Ising model on the Cairo pentagonal lattice, with J₁, J₂, J₄, J₅ and h

The infinite Cairo pentagonal lattice has sites (0,0), (4,4) of type A and (1,−3), (−3,−1), (3,1), (−1,3) of type B, repeated with periods (8,0) and (0,8), with metric R² = x² + y². Each site has a spin σ = ±1, and H = Σ J σᵢσⱼ − Σ h σᵢ, counting each pair once, with couplings labelled by symmetry class.

class | R² | example | pairs per site
1 | 8 | (5,−1) to (3,1), B–B | 1/3
2 | 10 | (0,0) to (3,1), A–B | 4/3
4 | 26 | (0,0) to (1,5), A–B | 4/3
5 | 32 | (0,0) to (4,4), A–A | 2/3

Bound the ground-state energy per site, E₀, for (J₁, J₂, J₄, J₅, h) = (−12, 9, −7, 5, 1), (3, −1, 1, 1, 3), (3, 1, −1, 1, 1), (3, 3, 3, 1, 2), (−3, 2, −1, 1, 3) and (4, −2, −1, −1, 1).

With spatial averages M = ⟨σ⟩ and C = ⟨σᵢσⱼ⟩, the energy per site is E = (1/3)J₁C₁ + (4/3)J₂C₂ + (4/3)J₄C₄ + (2/3)J₅C₅ − (1/3)hM_A − (2/3)hM_B. An inequality that holds in every state of a small cluster can be averaged over all the cluster's symmetry images. That makes it a linear constraint on these moments in any configuration, periodic or not. Below, a, b, c, … are the values on a cluster's sites, in order, and brackets give the classes of their pairs. Each step adds a constraint that the last optimum violates, and minimizes E again. The steps were picked from a wider search, with the final certificate known.

For (−12, 9, −7, 5, 1), E = −(1/3)M_A − (2/3)M_B − 4C₁ + 12C₂ − (28/3)C₄ + (10/3)C₅. Term by term, E ≥ −89/3 at the moments (M_A, M_B, C₁, C₂, C₄, C₅) = (1, 1, 1, −1, 1, −1).
On the pair a (0,0), b (3,1) [types AB; in class 2], L₁ = ⟨(1−a)(1−b)⟩ = 1 − M_A − M_B + C₂ ≥ 0. It was −2 at the last optimum; now linear programming gives E ≥ −29 at (−1, 1, 1, −1, 1, −1).
On (0,0), (4,4) [types AA; in class 5], L₂ = ⟨(1+a)(1+b)⟩ = 1 + 2M_A + C₅ ≥ 0. It was −2; now E ≥ −86/3 at (0, 0, 1, −1, 1, −1).
On the triangle a (5,−1), b (0,0), c (3,1) [types BAB; ac in class 1; bc in 2; ab in 4], ⟨(b+c−a)²⟩ = 3 − 2C₁ + 2C₂ − 2C₄ ≥ 1, as the sum is odd, so L₃ = 1 − C₁ + C₂ − C₄ ≥ 0. It was −2; now E ≥ −62/3 at (0, 0, −1, −1, 1, −1).
On (0,0), (3,1), (4,4) [types ABA; ab, bc in 2; ac in 5], (a+b+c)² ≥ 1 gives L₄ = 1 + 2C₂ + C₅ ≥ 0. It was −2; now E ≥ −43/3 at (−1, 1, −1, −1, 1, 1).
On (5,−1), (3,1) [types BB; in class 1], L₅ = ⟨(1−a)(1−b)⟩ = 1 − 2M_B + C₁ ≥ 0. It was −2; now E ≥ −14 at (0, 0, −1, −1, 1, 1).
On (4,−4), (0,0), (3,1) [types AAB; bc in 2; ac in 4; ab in 5], (b+c−a)² ≥ 1 gives L₆ = 1 + C₂ − C₄ − C₅ ≥ 0. It was −2; now E ≥ −121/9 at (1/3, 1/3, −1/3, −1/3, 1, −1/3).
On (5,−1), (0,0), (4,4) [types BAA; ab, ac in 4; bc in 5], (b+c−a)² ≥ 1 gives L₇ = 1 − 2C₄ + C₅ ≥ 0. It was −4/3; now E ≥ −11 at (0, 1/2, 0, −1/2, 1/2, 0).
The certificate is E + 11 = (1/3)L₁ + (25/6)L₃ + 3L₄ + (1/6)L₅ + (3/2)L₆ + (11/6)L₇, in which no term is negative. From above, a search of periodic cells suggests σ = −1 only where x + y ≡ 0, 6, 10 mod 16 (12-site cell). Per cell 2 of 4, 12 of 16, 4 of 16 and 4 of 8 pairs are antiparallel, which matches the optimum, so E₀ = −11.
Relative to the ordering energy (a uniformly random configuration’s energy minus this one’s), 11, the gap went 170%, 164%, 161%, 88%, 30%, 27%, 22%, 0, and dropping one constraint reopens it to 3.0% (L₁), 38% (L₃), 39% (L₄), 1.5% (L₅), 27% (L₆) or 22% (L₇). For general couplings the multipliers are h/3 on L₁, (h − 2J₁)/6 on L₃, (J₁ + 6J₂ + 2J₄ + 2J₅ − 2h)/12 on L₄, h/6 on L₅, (J₁ + 2J₂ − 2J₄ − 2J₅ − h)/6 on L₆ and (J₁ − 2J₂ − 6J₄ + 2J₅)/12 on L₇. Varying h alone, the proof holds for 0 ≤ h ≤ 10. Above 10 the structure is beaten by σ = −1 only where x ≡ 4 mod 8 (6-site cell), with moments (0, 1, 1, 0, 0, −1).

For (3, −1, 1, 1, 3), E = −M_A − 2M_B + C₁ − (4/3)C₂ + (4/3)C₄ + (2/3)C₅. With L₁ to L₇, E ≥ −16/3 at (1, 1, 1, 1, −1, −1).
On (0,0), (1,5) [types AB; in class 4], L₈ = ⟨(1−a)(1−b)⟩ = 1 − M_A − M_B + C₄ ≥ 0. It was −2; now E ≥ −13/3 at (0, 0, −1, 1, −1, −1).
On the sites of L₄, (a−b+c)² ≥ 1 gives L₉ = 1 − 2C₂ + C₅ ≥ 0. It was −2; now E ≥ −3 at (0, 0, −1, 1, −1, 1).
On the sites of L₆, (a−b+c)² ≥ 1 gives L₁₀ = 1 − C₂ + C₄ − C₅ ≥ 0. It was −2, but (0, 0, −1, 1/3, −1, −1/3) still reaches −3.
On the sites of L₃, (a+b+c)² ≥ 1 gives L₁₁ = 1 + C₁ + C₂ + C₄ ≥ 0. It was −2/3; now E ≥ −17/6 at (1/2, 0, −1, 1/2, −1/2, 0).
The certificate is E + 17/6 = (1/2)L₅ + L₈ + (3/4)L₉ + (1/12)L₁₀ + (1/4)L₁₁ + (1/4)(1 + C₁). Take σ = −1 only at (−3,−1), (3,1), (7,3), (4,4), (1,5), with periods (8,8), (8,−8) (12-site cell). Per cell 4 of 4, 4 of 16, 12 of 16 and 4 of 8 pairs are antiparallel, which matches the optimum, so E₀ = −17/6.
Relative to the ordering energy, 17/6, the gap went 88%, 53%, 5.9%, 5.9%, 0, and dropping one constraint reopens it to 35% (L₅), 41% (L₈), 53% (L₉), 5.9% (L₁₀) or 5.9% (L₁₁). As C₄ = −1/2 + (1/4)L₉ + (1/4)L₁₀ + (3/4)L₁₁ − (3/4)(1 + C₁), any configuration within ε of E₀ has −1/2 − 3ε ≤ C₄ ≤ −1/2 + 3ε.

For (3, 1, −1, 1, 1), E = −(1/3)M_A − (2/3)M_B + C₁ + (4/3)C₂ − (4/3)C₄ + (2/3)C₅. With L₁ to L₁₁, E ≥ −5/2 at (1/2, 0, −1, −1/2, 1/2, 0).
The certificate is E + 5/2 = (1/3)L₁ + (3/8)L₄ + (1/6)L₅ + (1/4)L₆ + (13/24)L₇ + (5/6)(1 + C₁). Take σ = −1 only at (1,−3), (5,−1), (−5,1), (−1,3), (4,4), with periods (8,8), (8,−8) (12-site cell). Per cell 4 of 4, 12 of 16, 4 of 16 and 4 of 8 pairs are antiparallel, which matches the optimum, so E₀ = −5/2.
Relative to the ordering energy, 5/2, dropping one constraint reopens the gap to 6.7% (L₁), 13% (L₅), 20% (L₆) or 33% (L₇). Dropping just L₄ costs nothing. The simpler choice of σ = −1 only where x ≡ 1, 3, 4 mod 8 (6-site cell) has moments (0, 0, −1, 0, 0, −1), so the certificate's nonzero terms are L₁ = 1 and L₆ = 2, and it lies (1/3)·1 + (1/4)·2 = 5/6 above the lower bound.

For (3, 3, 3, 1, 2), E = −(2/3)M_A − (4/3)M_B + C₁ + 4C₂ + 4C₄ + (2/3)C₅. With L₁ to L₁₁, E ≥ −7 at (−1, 1, 1, −1, −1, 1).
The certificate is E + 7 = (2/3)L₁ + (2/3)L₄ + (1/3)L₅ + (2/3)L₁₁ + (4/3)(1 + C₂) + (10/3)(1 + C₄). Take σ = −1 on type A and σ = +1 on type B. Per cell 0 of 2, 8 of 8, 8 of 8 and 0 of 4 pairs are antiparallel, which matches the optimum, so E₀ = −7.
Relative to the ordering energy, 7, dropping one constraint reopens the gap to 9.5% (L₄) or 19% (L₁₁). Dropping just L₁ or L₅ costs nothing. For general couplings the multipliers are h/3 on L₁, 2J₅/3 on L₄, h/6 on L₅, (2J₁ − h)/6 on L₁₁, (8J₂ − 2J₁ − 8J₅ − h)/6 on (1 + C₂) and (8J₄ + h − 2J₁)/6 on (1 + C₄). Varying J₂ alone, the proof holds for J₂ ≥ 2.

For (−3, 2, −1, 1, 3), E = −M_A − 2M_B − C₁ + (8/3)C₂ − (4/3)C₄ + (2/3)C₅. With L₁ to L₁₁, E ≥ −11/3 at (0, 1, 1, 0, 0, −1).
The certificate is E + 11/3 = (5/3)L₁ + (1/3)L₂ + L₃ + (1/6)L₇ + (1/3)(1 − M_B) + (1/6)(1 + C₅). Take σ = −1 only where x ≡ 4 mod 8 (6-site cell). Per cell 0 of 2, 4 of 8, 4 of 8 and 4 of 4 pairs are antiparallel, which matches the optimum, so E₀ = −11/3.
Relative to the ordering energy, 11/3, dropping one constraint reopens the gap to 9.1% (L₁) or 23% (L₃). Dropping just L₂ or L₇ costs nothing. As C₂ = L₁ + (1/2)L₂ − (1 − M_B) − (1/2)(1 + C₅), any configuration within ε of E₀ has −3ε ≤ C₂ ≤ (3/2)ε.

For (4, −2, −1, −1, 1), E = −(1/3)M_A − (2/3)M_B + (4/3)C₁ − (8/3)C₂ − (4/3)C₄ − (2/3)C₅. With L₁ to L₁₁, E ≥ −19/3 at (1, 0, −1, 1, 1, 1).
On the sites of L₈, L₁₂ = ⟨(1−a)(1+b)⟩ = 1 − M_A + M_B − C₄ ≥ 0. It was −1; now E ≥ −6 at (0, 0, −1, 1, 1, 1).
On the sites of L₃, (a−b+c)² ≥ 1 gives L₁₃ = 1 + C₁ − C₂ − C₄ ≥ 0. It was −2; now E ≥ −13/3 at (1, 1, 1, 1, 1, 1).
The certificate is E + 13/3 = (1/3)L₅ + L₁₃ + (1/3)(1 − M_A) + (5/3)(1 − C₂) + (1/3)(1 − C₄) + (2/3)(1 − C₅). Take σ = +1 everywhere. Per cell 0 of 2, 0 of 8, 0 of 8 and 0 of 4 pairs are antiparallel, which matches the optimum, so E₀ = −13/3.
Relative to the ordering energy, 13/3, the gap went 46%, 38%, 0, and dropping one constraint reopens it to 38% (L₁₃). Dropping just L₅ costs nothing. For general couplings the multipliers are h/3 on L₅, (J₁ − h)/3 on L₁₃, h/3 on (1 − M_A), (h − J₁ − 4J₂)/3 on (1 − C₂), (h − J₁ − 4J₄)/3 on (1 − C₄) and −2J₅/3 on (1 − C₅). Varying J₂ alone, the proof holds for J₂ ≤ −3/4.

The searches whose results were kept took 0.01 s, with candidate clusters and inequalities already listed.